The order of the levels of the attractive Hellmann potential

In the continuum in three dimensions, H = −½∇² + V(r) in atomic units, with V(r) = −(1 + 4e^(−0.2r))/r. A level's label starts with its number of radial nodes plus ℓ + 1. In what order do the lowest levels come, and how short a proof does each step have?

Bounds are rounded outwards (lower ones down, upper ones up), and each staircase's heights away from the curve that it bounds, sometimes with an extra margin. Gaps between levels come from the printed numbers.

At a fixed energy ε, w = √r times the radial function obeys w″ = Qw in the variable ln r, with Q = (ℓ + ½)² + 2r²(V − ε). By Sturm's theorem its zeros count the sector's levels below ε, and raising Q can only remove zeros. So a staircase above Q can prove that one level is below ε, and a staircase below Q that the next is above. The table lists consecutive levels from a validated integration, with the running number of states, not counting spin. It then gives the gap to the next level, between the middles of their intervals and relative to the lower one's binding energy, a separating ε, and the fewest steps found for the two staircases, with at most 60 each and round radii.

level | E between | states | gap | ε | steps
1s | −11.73 and −11.72 | 1 | 79% | −5 | 5 + 4
2s | −2.4132 and −2.4131 | 2 | 0.57% | – | none found
2p | −2.3995 and −2.3994 | 5 | 68% | −1.6 | 6 + 6
3s | −0.7707 and −0.7706 | 6 | 1.5% | – | none found
3p | −0.7595 and −0.7594 | 9 | 3.0% | – | none found
3d | −0.7366 and −0.7365 | 14 | 63% | −0.5 | 6 + 9
4s | −0.27133 and −0.27132 | 15 | 3.1% | – | none found
4p | −0.26304 and −0.26303 | 18 | 6.4% | – | none found
4d | −0.2462 and −0.2461 | 23 | – | – | –

On a step of height ±k², let a be k times its length in ln r. Then y = w′/w becomes k(y + k tanh a)/(k + y tanh a) for +k², and k(y − k tan a)/(k + y tan a) for −k². A finite first step starts w at y = k, and the last step adds a zero if it's entered with y < −k. A wall is an infinitely high step, which starts w at zero or ends the count. Each row gives the radius where a step ends, its height (proved in interval arithmetic), a, the new y and the zeros so far. The proof itself uses unrounded a and y.

For 1s < −5, Q = 0.25 − 2r + 10r² − 8r e^(−0.2r), and a staircase above Q must give at least one zero:
r | height | a | y | zeros
0.076 | 0.26 | – | 0.5099 | 0
0.18 | −0.44 | 0.5719 | 0.05547 | 0
0.69 | −1.17 | 1.453 | −6.356 | 0
1.3 | 6.54 | 1.620 | 3.075 | 1
∞ | wall | – | – | 1

For 2s > −5, Q = 0.25 − 2r + 10r² − 8r e^(−0.2r), and a staircase below Q must give at most one zero:
r | height | a | y | zeros
0.0215 | 0.04 | – | 0.2000 | 0
0.084 | −0.51 | 0.9732 | −0.6017 | 0
1.05 | −1.92 | 3.500 | −1.338 | 1
∞ | 2.36 | – | k ≈ 1.536 | 1

For 2p < −1.6, Q = 2.25 − 2r + 3.2r² − 8r e^(−0.2r), and a staircase above Q must give at least one zero:
r | height | a | y | zeros
0.34 | 2.26 | – | 1.503 | 0
0.65 | −0.6 | 0.5020 | 0.5221 | 0
1.55 | −2.25 | 1.304 | −2.182 | 0
2.1 | 1.13 | 0.3228 | −5.150 | 0
3.5 | 20.55 | 2.316 | 6.171 | 1
∞ | wall | – | – | 1

For 3s > −1.6, Q = 0.25 − 2r + 3.2r² − 8r e^(−0.2r), and a staircase below Q must give at most two zeros:
r | height | a | y | zeros
0.019 | 0.06 | – | 0.2449 | 0
0.066 | −0.39 | 0.7776 | −0.2669 | 0
0.145 | −1.1 | 0.8255 | −1.938 | 0
0.52 | −3.68 | 2.450 | −0.1899 | 1
2.45 | −5.15 | 3.518 | −1.123 | 2
∞ | 2.55 | – | k ≈ 1.597 | 2

For 3d < −0.5, Q = 6.25 − 2r + r² − 8r e^(−0.2r), and a staircase above Q must give at least one zero:
r | height | a | y | zeros
0.91 | 6.26 | – | 2.502 | 0
1.5 | −0.81 | 0.4498 | 0.8827 | 0
3.2 | −3.38 | 1.393 | −2.546 | 0
4.1 | 0.42 | 0.1606 | −6.524 | 0
6.6 | 22.51 | 2.259 | 5.449 | 1
∞ | wall | – | – | 1

For 4s > −0.5, Q = 0.25 − 2r + r² − 8r e^(−0.2r), and a staircase below Q must give at most three zeros:
r | height | a | y | zeros
0.0145 | 0.1 | – | 0.3162 | 0
0.045 | −0.2 | 0.5065 | 0.04894 | 0
0.096 | −0.7 | 0.6339 | −0.5428 | 0
0.17 | −1.4 | 0.6761 | −2.361 | 0
0.51 | −4.2 | 2.251 | 0.07003 | 1
0.77 | −6 | 1.009 | −3.657 | 1
4.1 | −10.7 | 5.470 | −0.09226 | 3
5.6 | −5.6 | 0.7378 | −2.326 | 3
∞ | 5.7 | – | k ≈ 2.387 | 3